Grand potential of free fermions on a three-dimensional net with coordination 3 and 5 at T = 1/4

The infinite net has sites A, B, C and D in each cell (r₁,r₂,r₃). The bonds are A–B, A–B(1,0,0), A–C, A–D(0,1,0), A–D(0,0,−1), B–D, C–D, C–D(1,0,0) and their translates, where a bare letter means cell 0. Spinless fermions hop with the one-particle matrix h, whose elements are −1 on every bond, with site energies 1 measured from the chemical potential. With Boltzmann's constant 1, bound W = 1/2 − T ln 2 − Ω, where Ω is the grand potential per site.

Bounds are rounded outwards (lower ones down, upper ones up), and the gaps between them come from the printed numbers.

Over h's eigenvalues ε, Ω = ⟨ε⟩/2 − T⟨ln 2cosh(ε/2T)⟩. So W is the mean of g(x) = (1/4) ln cosh(2√x) over the spectrum of x = h². As a sum of T ln(1 + x/ν²) over Matsubara frequencies ν, g has derivatives of alternating sign. The absolute entries of h map the site weights (3, 2, 2, 3) to (15, 11, 11, 15), at most 11/2 times as much, so x ≤ 121/4.

Summing the squares in a row of hᵏ gives the diagonal of h²ᵏ.
At A and D, h²: 6×1² = 6; h⁴: 6² + 7×2² + 10×1² = 74; h⁶: 16² + 3×12² + 2×11² + 2×6² + 12×3² + 12×2² + 10×1² = 1168; h⁸: 74² + 3×40² + 4×36² + 2×22² + 8×19² + 2×12² + 12×8² + 24×4² + 4×3² + 16×2² + 10×1² = 20866.
At B and C, h²: 4×1² = 4; h⁴: 4² + 5×2² + 8×1² = 44; h⁶: 12² + 2×11² + 10² + 2×6² + 10×3² + 2×2² + 22×1² = 678; h⁸: 44² + 40² + 2×36² + 2×32² + 6×19² + 2×18² + 2×12² + 2×8² + 30×4² + 2×3² + 16×2² + 12×1² = 11980.

For k = 0, 1, …, the moments mₖ = ⟨xᵏ⟩ begin 1, 5, 59, 923, 16423, 315455, 6388691, 134581123. The means of (121/4 − x)xᵏ begin 101/4, 369/4, 3447/4, 45991/4, 725363/4, 12615291/4.

A Gauss, Radau or Lobatto rule replaces the spectrum by a few weighted nodes with the same moments up to order K, fixing none, one or both ends of x's range as nodes. The others are the roots of a polynomial that is orthogonal under the weight which vanishes at those ends. The rule integrates a Hermite interpolant of g, whose remainder has one sign, so rules with a node at 0 give lower bounds and the others upper bounds.
K = 1: Lobatto gives (101/121) g(0) + (20/121) g(121/4), so W ≥ 0.425.
   Gauss gives g(5), so W ≤ 0.945.
K = 2: Radau gives (34/59) g(0) + (25/59) g(59/5), so W ≥ 0.654.
   Radau gives 0.9494 g(369/101) + 0.05063 g(121/4) ≈ 0.7429 + 0.1305, so W ≤ 0.874.
K = 3: Lobatto gives 0.5083 g(0) + 0.4723 g(383/41) + 0.01944 g(121/4) ≈ 0 + 0.640 + 0.050, so W ≥ 0.690.
   Gauss, from the roots of 17x² − 314x + 567, gives 0.79384 g(2.0285) + 0.2062 g(16.44) ≈ 0.4284 + 0.3823, so W ≤ 0.811.
K = 4: Radau, from the roots of 567x² − 13829x + 58514, gives 0.3900 g(0) + 0.4857 g(5.448) + 0.1243 g(18.94) ≈ 0 + 0.4827 + 0.2489, so W ≥ 0.731.
   Radau, from the roots of 105993x² − 1686574x + 2544435, gives 0.74541 g(1.6876) + 0.2471 g(14.22) + 0.007526 g(121/4) ≈ 0.3560 + 0.4231 + 0.0194, so W ≤ 0.799.
K = 5: Lobatto, from the roots of 508887x² − 10912797x + 38515418, gives 0.34705 g(0) + 0.48982 g(4.455) + 0.15963 g(16.99) + 0.0034991 g(121/4) ≈ 0 + 0.432 + 0.301 + 0.009, so W ≥ 0.742.
   Gauss, from the roots of 11411x³ − 364627x² + 2771902x − 2878870, gives 0.65446 g(1.230) + 0.27295 g(9.806) + 0.072590 g(20.92) ≈ 0.2514 + 0.3801 + 0.1534, so W ≤ 0.785.

Gaps are relative to the last row's midpoint, W ≈ 0.768, and some odd K are skipped.
K | W ≥ | W ≤ | gap/W
6 | 0.754 | 0.781 | 3.5%
7 | 0.757 | 0.776 | 2.5%
8 | 0.762 | 0.774 | 1.6%
10 | 0.7649 | 0.7701 | 0.68%
12 | 0.7663 | 0.7687 | 0.31%
14 | 0.7669 | 0.7681 | 0.16%
These rules and 14 exact moments took 0.4 s. The high-temperature series begins 5/2 − 59/3 + 14768/45 − 2233528/315 ≈ −6780, with growing terms. Over a range of T, K = 8 gives:
T | W ≥ | W ≤
1 | 0.461884 | 0.461897
1/2 | 0.6386 | 0.6399
1/4 | 0.762 | 0.774
1/8 | 0.828 | 0.856
1/16 | 0.862 | 0.900

Now reverse the hopping's sign on the bond A–B and its translates.
At A and D, h²: 6×1² = 6; h⁴: 6² + 6×2² + 10×1² = 70; h⁶: 16² + 2×12² + 11² + 10² + 9² + 6² + 10×3² + 4×2² + 12×1² = 1000.
At B and C, h²: 4×1² = 4; h⁴: 4² + 4×2² + 8×1² = 40; h⁶: 11² + 2×10² + 9² + 6² + 8×3² + 24×1² = 534.
The moments become 1, 5, 55, 767, 11719, 187895, …, first differing at m₂. With the same K for both models, it takes K = 8 to prove that this lowers Ω, by W ≥ 0.7735 against the old bound to more digits, W ≤ 0.7734.